Certifying the spin gap of a C₈H₈ anion with one square in the Hubbard model

The neutral parent is C₈H₈, with the SMILES [CH2]C(=C)C1=CC([CH2])=C1. Its eight carbons, numbered in that order, have one π orbital each, and the eight bonds are 1–2–3, 4–5–6–7, 2–4, 4–8 and 6–8. The Hamiltonian is H = −t Σ hᵢⱼ + U Σ nᵢ↑nᵢ↓, where hᵢⱼ = Σσ (c†ᵢσ cⱼσ + h.c.) hops along a bond. Here t = 1 and U = 2, so energies are in units of t.

For nine π electrons in this finite lattice model, E(S) is the lowest energy with total spin S. Which spin lies lowest, and by how much?

Bounds are rounded outwards (lower ones down, upper ones up). Gaps and percentages come from the rounded numbers.

The Hückel levels are ±2.3073, ±1.5356, ±0.5645 and 0 (twice), so nine free electrons leave an open shell, with three in the two orbitals at 0. That level is spanned by |1⟩ − |3⟩ and |5⟩ − |8⟩, which share no atom.

S | multiplets | free electrons | E(S) ≤ (numerical eigenvector)
1/2 | 2,352 | −8.81 | −4.423
3/2 | 1,344 | −8.25 | −4.298
5/2 | 216 | −6.15 | −2.916
7/2 | 8 | −2.31 | −0.307

The trial states suggest Δ = E(3/2) − E(1/2) ≈ 0.125, but a positive lower bound on Δ needs a lower bound on E(3/2) above −4.423. We minimize ⟨H⟩ over moments for which ⟨A†B⟩ is a positive semidefinite matrix, and verify the dual solution in interval arithmetic. The sector enters as ⟨A†Z⟩ = 0 for Z = Σnᵢ − 9 and the total Sᶻ − S and S⁺, which annihilate a multiplet's top state. Moments are averaged over the four permutations of the atoms that preserve H. Rung 0 draws A and B from 1, cᵢσ, nᵢ, nᵢ↑nᵢ↓, cᵢ↑cᵢ↓ and the spins Sᵢ, and each later rung adds a family, all together with adjoints, spin-rotated images and i ↔ j.

rung | added | moments | seconds | E(1/2) ≥ | E(3/2) ≥ | Δ ≥ | Δ ≤
0 | – | 233 and 233 | 0.3 | −6.815 | −6.251 | −1.828 | 2.517
1 | nᵢ↓cᵢ↑ on the 8 atoms | 331 and 331 | 0.3 | −5.050 | −4.571 | −0.148 | 0.752
2 | Sᶻᵢcⱼ↑ + S⁻ᵢcⱼ↓ on the 8 bonds | 628 and 628 | 1.6 | −4.737 | −4.407 | 0.016 | 0.439
3 | Sᶻᵢcₖ↑ + S⁻ᵢcₖ↓ on the 9 pairs i, k two bonds apart | 1133 and 1133 | 4.1 | −4.595 | −4.366 | 0.057 | 0.297
4 | c†c and cc on all 28 pairs (the D, Q and G conditions) | 2107 and 2107 | 29 | −4.517 | −4.319 | 0.104 | 0.219
5 | nᵢcⱼ↑ on the 8 bonds | 2556 and 2556 | 40 | −4.513 | −4.317 | 0.106 | 0.215
6 | c†ⱼ↓cᵢ↑cᵢ↓ on the 8 bonds | 3105 and 3105 | 51 | −4.492 | −4.311 | 0.112 | 0.194

Rung 2 is the first to prove Δ > 0, and the last bracket is 66% as wide as the expected gap. For the other spins, rung 0 without the condition on S⁺ gives E(S) ≥ −4.151 for all S ≥ 5/2. So the ground state is a doublet, and these bounds put every other spin at least 0.112 higher. Here the sectors are small enough for verified Cholesky factorizations of H − E. With the numerical eigenvectors they give −4.4238 ≤ E(1/2) ≤ −4.4237 and −4.2990 ≤ E(3/2) ≤ −4.2989, so 0.1247 ≤ Δ ≤ 0.1249. The differences of each rung's two lower bounds, 0.479, 0.330, 0.229, 0.198, 0.196 and 0.181 from rung 1 on, are only estimates. At rung 4, a rotation-invariant mixture with only ⟨S²⟩ ≥ 15/4 has 910 moments and gives E(3/2) ≥ −4.406, a loss of 0.087. Keeping Sᶻ = 3/2 but dropping the condition on S⁺ gives −4.320, a loss of 0.001.

Some uncertified moments at rung 6, beside the symmetry-averaged trial states', are:

moment | S = 1/2, optimum | S = 1/2, trial | S = 3/2, optimum | S = 3/2, trial
⟨Sᶻ₁⟩ | 0.131 | −0.008 | 0.330 | 0.330
⟨Sᶻ₂⟩ | −0.023 | 0.002 | −0.038 | −0.040
⟨Sᶻ₄⟩ | −0.011 | −0.056 | 0.068 | 0.069
⟨Sᶻ₅⟩ | 0.134 | 0.279 | 0.298 | 0.298
⟨Sᶻ₆⟩ | −0.008 | −0.030 | −0.021 | −0.023
⟨Sᶻ₇⟩ | 0.013 | 0.042 | 0.235 | 0.235
⟨h₁₂⟩ | 1.163 | 1.194 | 1.076 | 1.082
⟨h₂₄⟩ | 0.807 | 0.776 | 0.966 | 0.962
⟨h₄₅⟩ | 1.018 | 1.047 | 0.871 | 0.873
⟨h₅₆⟩ | 0.750 | 0.726 | 0.850 | 0.850
⟨h₆₇⟩ | 1.477 | 1.530 | 1.262 | 1.269
electrons per orbital at −1.5356 | 1.948 | 1.959 | 1.955 | 1.956
electrons per orbital at −0.5645 | 1.855 | 1.865 | 1.929 | 1.936
electrons per orbital at 0.0000 | 1.408 | 1.444 | 1.001 | 1.000
electrons per orbital at 0.5645 | 0.261 | 0.190 | 1.006 | 1.007
electrons per orbital at 1.5356 | 0.095 | 0.091 | 0.090 | 0.084

For other values of U the first rungs give these lower bounds on Δ.

U | E(1/2) ≤ | E(3/2) ≤ | difference | rung 1 | rung 2 | rung 3 | rung 4 | rung 5
1 | −6.470 | −6.169 | 0.301 | 0.223 | 0.269 | 0.282 | 0.297 | 0.298
4 | −1.047 | −1.086 | −0.039 | −0.711 | −0.315 | −0.226 | −0.138 | −0.121
8 | 4.189 | 4.109 | −0.080 | −1.213 | −0.540 | −0.408 | −0.312 | −0.255
16 | 12.979 | 12.915 | −0.064 | −1.473 | −0.633 | −0.484 | −0.408 | −0.286